The saturation field of the spin-3/2 XX chain with single-ion anisotropy and biquadratic exchange

Each site n ∈ ℤ has a spin Sₙ of length 3/2 (ħ = 1), and

H = H₀ − h Sᶻ_total, with H₀ = Σₙ [SˣₙSˣₙ₊₁ + SʸₙSʸₙ₊₁ + (Sᶻₙ)² − 0.2 (Sₙ·Sₙ₊₁)²].

Bracket h_sat, the least h at which the polarized state is a ground state.

Bounds and percentage ranges are rounded outwards (lower ends down, upper ends up). Excesses come from the printed numbers.

The polarized state has ⟨H₀⟩ = 9/4 − 0.2 × 81/16 = 1.2375 per site. A magnon (one spin lowered by a step) of momentum k costs h + T(k), with T(k) = −1.1 + 2.1 cos k.

With u = cos k, h + T = h + 2.1u − 1.1. This is h + 1 at k = 0 and h − 3.2 at k = π. Over all k, the largest root in h occurs at k = π. Below it a magnon lowers the energy, so h_sat ≥ h₁ = 3.2, where h + T = 2.1(u + 1).

N magnons that change H₀ by E prove h_sat ≥ −E/N. A site named twice is lowered twice. On Bloch sums of the magnon pairs S₁S₁, S₁S₂, S₁S₃ and S₁S₄ with momentum 0, H₀ changes by [[−2.6, 2.2√3, 0, 0], [2.2√3, −3.3, 2.1, 0], [0, 2.1, −2.2, 2.1], [0, 0, 2.1, −2.2]], with lowest level at most −7.3676, so h_sat ≥ 3.6838, above h₁. Each row below limits the span from the first magnon to the last, in sites, which cramps the larger N.

N | greatest span | states | momentum | mean span | h_sat ≥ | above h₁?
2 | 48 | 49 | 0 | 0.9 | 3.6979 | yes
3 | 24 | 325 | π | 2.2 | 3.7663 | yes
4 | 12 | 454 | 0 | 3.6 | 3.8035 | yes
5 | 8 | 478 | π | 4.7 | 3.8269 | yes
6 | 6 | 392 | 0 | 4.8 | 3.7559 | yes

The five magnons favour S₁S₂S₃S₄S₅ (7.1%), S₁S₂S₃S₅S₆ (2.9%) and S₁S₂S₄S₅S₆ (2.9%), with the rest spread over other configurations. A matrix-product state of bond dimension 16 has ⟨H₀⟩ ≤ −1.91011 and ⟨Sᶻ⟩ ≥ 0.70354 per site, which gives h_sat ≥ (1.2375 + 1.91011)/(1.5 − 0.70354) ≥ 3.9520.

From above, H is the sum of the translates of

K = Sˣ₁Sˣ₂ + Sʸ₁Sʸ₂ + (1/2) [(Sᶻ₁)² + (Sᶻ₂)²] − (1/5) (S₁·S₂)² − h[(1/2) (Sᶻ₁ + Sᶻ₂)],

whose polarized state lies below all its states with 1, 2, 3 and 4 magnons beyond h ≈ 3.200, 4.482, 3.954 and 2.241 respectively (no larger number needs more than the highest of these), so h_sat ≤ 4.482. Longer runs of sites, and added terms that cancel between translates, give these upper bounds:

cluster | equal shares | best terms added | excess over 3.9520 | time
S₁S₂ | 4.482 | 4.482 | 13% | 0.07 s
S₁S₂S₃ | 4.330 | 4.156 | 5.2% | 0.1 s
S₁…S₄ | 4.261 | 4.034 | 2.1% | 0.3 s

So 3.9520 ≤ h_sat ≤ 4.034, which exceeds h₁ by 23.5 to 26.1%. The lower bound comes from the matrix-product state, and the upper from the row S₁…S₄, by separate certificates that are not printed.

With coupling g on (Sₙ·Sₙ₊₁)², and 2, 3 and 4 magnons kept within spans of only 32, 16 and 10 sites, which can understate or hide their binding:

g | h₁ | reached at | from 2 to 4 magnons | best upper bound on S₁…S₄
−0.1 | 4.1 | k = π | 4.1097 (N = 2) | 4.1652
−0.3 | 2.3 | k = π | 3.7806 (N = 4) | 4.1991
−0.4 | 1.4 | k = π | 3.8804 (N = 3) | 4.3880